Umbrella motion of alumane

Let x measure the pyramidal distortion at Al in alumane (SMILES [AlH3]), as mass-weighted distance from planarity along a relaxed path, in units of 0.61 √u Å. In cm⁻¹, on the whole line,

H = −45.3 d²/dx² + V, V = 2842x² + 5x⁴.

V was fitted to CCSD(T)/def2-TZVPP energies for |x| ≤ 1.3 (rms error 0.5 cm⁻¹); the rounded numbers define H. Bound the lowest even and odd levels, E₀ and E₁, and their difference δ. All claims are about this model, not about experiment.

Bounds, including derived ones and any figure marked "at most", are rounded outwards (lower ones down, upper ones up). Widths, ratios and the percentage come from the printed numbers.

V has a single minimum, at x = 0, with harmonic quantum 717.6. A tangent to V as a function of x² is an oscillator that lies under it:

V ≈ −0.018 + 2842.6x² + 5(x² − 0.06)².

Dropping the last term gives E₀ ≥ 358.8270, from −0.01800 + √(45.3·2842.6). That falls short of the best upper bound below by 0.011% of the zero-point energy, 358.9. The tangent at x² = 0.2 gives E₁ ≥ 1076.6002, from −0.20000 + 3√(45.3·2844).

Bazley and Fox keep part of what was dropped: R² ≥ RPR for any projector P. For that take

V = −1.152 + 2846.8x² + 5(x² − 0.48)².

Its oscillator has states |n⟩ at −1.152 + 359.110(2n + 1), and R = x² − 0.48 has ⟨n|R|n⟩ = 0.06307(2n + 1) − 0.48 and ⟨n + 2|R|n⟩ = 0.06307√((n + 1)(n + 2)). The rest of V is 5R². With P on the first N states of a given parity, only finitely many levels move. For N = 1, R|0⟩ = −0.4169|0⟩ + 0.0892|2⟩, so the even block is

[358.82721, −0.18595; −0.18595, 1794.43811],

with lowest eigenvalue at least 358.82718; the first unmoved even level is 3231. The smaller of the two bounds E₀, and is already above the tangent bound. Upper ends in the table are Ritz values in the same N + 1 states.

N | E₀ | E₁ | δ | width/final δ | time
1 | [358.827, 358.867] | [1076.60, 1076.73] | [717.73, 717.91] | 0.00025 | 8 ms
2 | [358.866940389, 358.866940397] | [1076.72025460, 1076.72025462] | [717.85331, 717.85332] | 1.4×10⁻⁸ | 7 ms
3 | [358.866940396, 358.866940397] | [1076.72025460, 1076.72025462] | [717.85331, 717.85332] | 1.4×10⁻⁸ | 8 ms
4 | [358.866940396, 358.866940397] | [1076.72025461, 1076.72025462] | [717.85331, 717.85332] | 1.4×10⁻⁸ | 9 ms

The two brackets separate at N = 1. At N = 1 the lower bound on E₀ is off by at most 0.040 and the upper one by at most 6.0×10⁻⁵. The last row also gives E₂ in [1794.8123, 1794.8124] and E₃ in [2513.1429, 2513.1430]. So the fundamental of alumane is 1.000 times the harmonic one, and the next spacing, in [718.09204, 718.09215], is provably larger than δ.

With the same V and other masses, and R chosen afresh for each:

change | kinetic coefficient | N | E₀ | δ | lower end/717.85331
D for H throughout | 24.9 | 4 | [266.051, 266.052] | [532.16, 532.17] | 0.741
T for H throughout | 18.1 | 4 | [226.828, 226.829] | [453.70, 453.71] | 0.632

Gaps and ratios use the printed bounds unless stated. Intermediate decimals and uncertified values are each rounded from full precision. The final bounds are the row N = 4, and the worked block is the row N = 1.